Gap of a valence-bond solid of spins 5/2 and 4

An infinite chain repeats the sites A, B, C, of spins 5/2, 5/2, 4. H = Σhᵢ has P(5) on AB, 3P(7/2) + P(9/2) + 3P(11/2) + 3P(13/2) on BC and 3P(7/2) + P(9/2) + 3P(11/2) + 3P(13/2) on CA, where P(J) projects two neighbours on total spin J. Bound the bulk gap Δ.

All bounds are rounded outwards (lower ones down, upper ones up). The percentage width comes from the printed bounds, as does the percentage after “at least”, which is rounded down.

The ground state Ω has n = 1, 4, 4 spin-½ singlets on AB, BC, CA, which caps J at 4, 5/2, 5/2, and is unique by the AKLT argument. With x = Sᵢ·Sᵢ₊₁:
AB: J = 0, 1, 2, 3, 4, 5 has x = −35/4, −31/4, −23/4, −11/4, 5/4, 25/4
BC, CA: J = 3/2, 5/2, 7/2, 9/2, 11/2, 13/2 has x = −25/2, −10, −13/2, −2, 7/2, 10, so h = −(2x + 25)(x + 10)(8x − 83)(58x² − 27x + 14)/4989600

Upper bounds. The single mode ΣuᵢSᵢᶻΩ is orthogonal to Ω. Sᵢᶻ raises a bond's total spin J by at most 1, so the bond costs K|uᵢ − uᵢ₊₁|², with K the product of the top J's probability, the mean squared matrix element and the first penalty. Correlations are ⟨SᵢᶻSⱼᶻ⟩ = (Sᵢ+1)(Sⱼ+1)/3 times −n/(n+2) for each bond between.
bond | J: probability | squared element | K | −n/(n+2)
AB | 0: 1/15, 1: 14/75, 2: 4/15, 3: 7/25, 4: 1/5 | 4 → 5: 55/108 | 11/108 | −1/3
BC | 3/2: 2/3, 5/2: 1/3 | 5/2 → 7/2: 110/63 | 110/63 | −2/3
CA | 3/2: 2/3, 5/2: 1/3 | 5/2 → 7/2: 110/63 | 110/63 | −2/3
For uᵢ = (−1)ⁱ a cell has energy 2717/189 and squared norm 1151/23, so Δ ≤ 0.288. Multiplying uᵢ by 3, 3, −2 on A, B, C changes these to 451/63 and 859/23, so Δ ≤ 0.192. Optimizing a plane wave that alters Ω's matrix-product tensors on 1, 2 sites (33, 181 parameters, 0.1 s) gives Δ ≤ 0.192, 0.142 at a phase per cell of π. On 1 site, waves with Sᶻ = 0, 1, 2 give 0.192, 0.192, 0.582.

On three sites the penalized spins of the two bonds overlap by 6j symbols. The lowest sectors of h₁ + h₂ with several states in which both bonds can be penalized:
sites | total spin | bond spins | overlaps | least nonzero level
ABC | 2 | 5 × 7/2,9/2 | [[√35/21,√7/42]] | 252E³ − 1260E² + 1703E − 693 = 0, E = 0.8603
ABC | 3 | 5 × 7/2,9/2,11/2 | [[2√26/21,5√286/462,1/√924]] | (E − 3)(19404E³ − 97020E² + 121387E − 42471) = 0, E = 0.6150
ABC | 4 | 5 × 7/2,9/2,11/2,13/2 | [[10√2002/693,5√10010/1386,5√3003/2574,√286/1287]] | (E − 3)²(24948E³ − 124740E² + 139325E − 33033) = 0, E = 0.3261
ABC | 5 | 5 × 7/2,9/2,11/2,13/2 | [[5√1001/231,5√55/66,5√429/429,1/√429]] | (E − 3)²(2772E³ − 13860E² + 14125E − 1287) = 0, E = 0.1009
BCA | 1 | 7/2 × 7/2 | [[10/21]] | 11/7
BCA | 2 | 7/2,9/2 × 7/2,9/2 | [[2/3,4√5/21], [4√5/21,5/42]] | (294E² − 553E + 99)(294E² − 1799E + 1485) = 0, E = (79 − √3865)/84
BCA | 3 | 7/2,9/2,11/2 × 7/2,9/2,11/2 | [[1/21,46√11/231,√6006/231], [46√11/231,191/462,√546/231], [√6006/231,√546/231,1/66]] | (6468E² − 41384E + 61435)(6468E³ − 49168E² + 103267E − 54450) = 0, E = 0.7998
BCA | 4 | 7/2,9/2,11/2,13/2 × 7/2,9/2,11/2,13/2 | [[−283/495,334√5/3465,131√6/495,8√7/99], [334√5/3465,907/1386,31√30/495,√35/99], [131√6/495,31√30/495,391/4290,2√42/1287], [8√7/99,√35/99,2√42/1287,1/1287]] | (E − 6)(19404E² − 92848E + 104093)(19404E³ − 178808E² + 498725E − 410190) = 0, E = 1.489
CAB has the same least levels as ABC.
Over all sectors, listed or not, the nonzero levels are at least 0.1009 on ABC and CAB; 0.2003 on BCA. As H² ≥ Σ(hᵢ + hᵢ₊₁)² − Σhᵢ², and h² is at most its largest weight times h, H² ≥ γH holds with γ, set by BC, equal to 0.1009 + 0.2003 − 3, which is not positive.

Lower bounds. Let εₘ be the least nonzero level of m consecutive terms with open ends. Terms more than 1 apart commute, so their products are ≥ 0, and ‖h‖ ≤ 3. Squaring the block and adding its translates, as Knabe did, then gives Δ ≥ (mεₘ − 3)/(m − 1), which no length below makes positive. More flexibly, a semidefinite program makes Σᵢⱼhᵢhⱼ/(m − |i − j|) − γΣhᵢ/m + Y⊗1 − 1⊗Y ≥ 0 on the block, where Y acts on the excited states of m − 1 terms, within each total spin. Over all translates Y cancels and only distant products are missing, so H² ≥ γH and Δ ≥ γ.
m | largest matrix | εₘ ≥ | its total spin and sites | unknowns in Y | γ | seconds
2 | 6 | 0.1009 | 5, ABC | 9 | fails (≈ −1.3) | 0.1
3 | 33 | 0.0971 | 2, CABC | 222 | fails (≈ −0.12) | 0.7
4 | 176 | 0.1199 | 5, ABCAB | 7163 | 0.0760 | 78

What mattered at m = 4. Each version of that inequality is limited by a worst block state (uncertified), whose products at distance 0, 1, … add up to about the best γ, in units of its energy. With Y = 0 it has 18, 32, 32, 18% of its energy on successive terms (averaged over degenerate states), whereas Y forces equal shares, on average over where the block starts.
version | % of its energy in the leading parts of h | products by distance | γ
Y = 0 | BC(7/2): 30, CA(7/2): 30, AB(5): 16, BC(9/2): 12, the rest: 12 | 2.188, −2.765, 0.237, 0.007 | none
no products beyond distance 1 | AB(5): 31, BC(7/2): 22, CA(7/2): 22, BC(9/2): 12, the rest: 13 | 1.883, −2.255 | none
full | AB(5): 44, BC(7/2): 20, CA(7/2): 20, BC(9/2): 8, the rest: 8 | 1.8022, −1.9622, 0.2173, 0.0188 | 0.0760

So 0.0760 ≤ Δ ≤ 0.142, a width of 46% of the upper bound. The bound from the best explicit u above is too high by at least 35%.